Freezing one spin at a time: a lower bound for an acyclic C₁₄H₁₆ dication in the Hubbard model

The neutral parent is C₁₄H₁₆, with the SMILES C=CC=CC=CC(=C)C(=C)C=CC=C. Its 14 carbons, numbered in that order, have one π orbital each, and the 13 bonds are 1–2–…–8, 9–10, 11–12–13–14, 7–9 and 9–11. The Hamiltonian is H = −t Σ hᵢⱼ + U Σ nᵢ↑nᵢ↓, where hᵢⱼ = Σσ (c†ᵢσ cⱼσ + h.c.) hops along a bond. Here t = 1 and U = 6, so energies are in units of t.

We bound E₀, the lowest energy of this finite lattice model with 12 π electrons, from below using only 14×14 matrices.

Bounds are rounded outwards (lower ones down, upper ones up), unless marked “about”. Gaps and percentages come from the printed numbers.

The Hückel levels are ±2.143, ±1.802, ±1.583, ±1.247, ±0.890, ±0.445 and ±0.331, so 12 free electrons close a shell below a gap of 0.114. Minimizing the one-body part and the interaction separately gives about −16.22. From above, the best determinant found, with Sᶻ = 1, gives −6.011 and a matrix-product state of bond dimension 200 gives E₀ ≤ −8.123, a correlation energy of 2.112.

Every multiplet has a state with six electrons of each spin. Write H = H↑ + H↓, where H↑ has the up spins' one-body terms and half of the interaction. The down electrons don't move in H↑ (a Falicov–Kimball model), so its minimum is found by freezing them on six atoms, raising those by 3, and filling the lowest six levels. H↓ has the same minimum. There are 3,003 patterns, and all were bounded in interval arithmetic in 0.3 s. These are the lowest eight and the highest two. A bond is cut if just one of its ends holds a frozen electron.

frozen on | equivalent patterns | bonds cut | moving electrons there | energy ≥
{1, 3, 8, 10, 12, 14} | 1 | 8 | 0.44 | −4.8846
{1, 3, 5, 8, 10, 14} | 1 | 8 | 0.44 | −4.8754
{1, 3, 10, 11, 12, 14} | 1 | 7 | 0.45 | −4.8689
{1, 3, 4, 6, 8, 14} | 1 | 7 | 0.45 | −4.8659
{1, 3, 5, 6, 8, 14} | 1 | 7 | 0.45 | −4.8561
{1, 5, 10, 11, 12, 14} | 1 | 7 | 0.44 | −4.8487
{1, 3, 10, 11, 13, 14} | 1 | 7 | 0.43 | −4.8363
{4, 6, 8, 10, 12, 14} | 1 | 9 | 0.47 | −4.8338
{2, 4, 7, 9, 12, 13} | 1 | 10 | 0.66 | −3.5196
{2, 4, 7, 9, 11, 13} | 1 | 10 | 0.66 | −3.5177

With {1, 3, 8, 10, 12, 14} frozen, the filled levels are −1.928, −1.413, −0.798, −0.577, −0.415 and 0.247, and the next is 0.927. Before rounding, the filled levels add up to the table's first energy, so E₀ ≥ 2×(−4.8846) = −9.7692. That closes 80% of the distance from −16.22 to the upper bound and leaves 78% of the correlation energy.

Nothing yet makes the frozen and the moving electrons share one density, as the two spins do at Sᶻ = 0 in any multiplet. Adding Σ wᵢ(nᵢ↑ − nᵢ↓) to H↑ and subtracting it from H↓ leaves H unchanged, and keeps the halves mirror images. A moving electron now pays wᵢ and a frozen one −wᵢ. The table gives densities per spin and atom for the pattern above, each rounded on its own, and tuned values of w, with w₁ = 0.

atom | frozen | moving | trial state | w
1 | 1 | 0.07 | 0.47 | 0
2 | 0 | 0.86 | 0.45 | 0.12
3 | 1 | 0.11 | 0.41 | 0.1
4 | 0 | 0.75 | 0.41 | 0.1
5 | 0 | 0.53 | 0.41 | 0.1
6 | 0 | 0.64 | 0.42 | 0.08
7 | 0 | 0.64 | 0.43 | 0.18
8 | 1 | 0.04 | 0.46 | −0.01
9 | 0 | 0.55 | 0.40 | 0.18
10 | 1 | 0.03 | 0.44 | −0.02
11 | 0 | 0.73 | 0.40 | 0.08
12 | 1 | 0.11 | 0.40 | 0.1
13 | 0 | 0.86 | 0.44 | 0.11
14 | 1 | 0.07 | 0.46 | 0

lowest patterns now | bonds cut | filled levels' sum ≥ | Σw over the pattern | energy ≥
{2, 3, 5, 6, 8, 14} | 6 | −4.1639 | 0.39 | −4.5539
{2, 3, 5, 7, 8, 10} | 7 | −4.0829 | 0.47 | −4.5529
{4, 5, 7, 8, 10, 11} | 7 | −4.1204 | 0.43 | −4.5504
{6, 8, 9, 10, 12, 13} | 7 | −4.1099 | 0.44 | −4.5499
{2, 3, 7, 8, 10, 11} | 7 | −4.0986 | 0.45 | −4.5486
{1, 2, 4, 8, 9, 11} | 7 | −4.0786 | 0.47 | −4.5486

So E₀ ≥ 2×(−4.5539) = −9.1078, and the gap shrinks by 40%, to 47% of the correlation energy. For other U and electron numbers N the same steps give:

U | N | a lowest pattern at w = 0 | bonds cut | E₀ ≥ | with tuned w | E₀ ≤ (determinant)
−4 | 12 | {2, 5, 7, 10, 11, 13} | 12 | −32.336 | −32.175 | −29.689
0.5 | 12 | {1, 3, 5, 6, 8, 10} | 7 | −15.200 | −15.070 | −14.904
2 | 12 | {1, 3, 4, 6, 8, 14} | 7 | −12.825 | −12.506 | −11.245
4 | 12 | {1, 3, 8, 10, 12, 14} | 8 | −10.888 | −10.336 | −7.713
8 | 12 | {1, 3, 8, 10, 12, 14} | 8 | −9.046 | −8.397 | −5.188
16 | 12 | {1, 2, 10, 11, 12, 14} | 5 | −7.784 | −7.327 | −4.269
6 | 10 | {1, 8, 10, 13, 14} | 4 | −11.855 | −10.860 | −7.550
6 | 14 | {1, 3, 5, 7, 10, 11, 13} | 13 | −6.874 | −6.874 | −4.204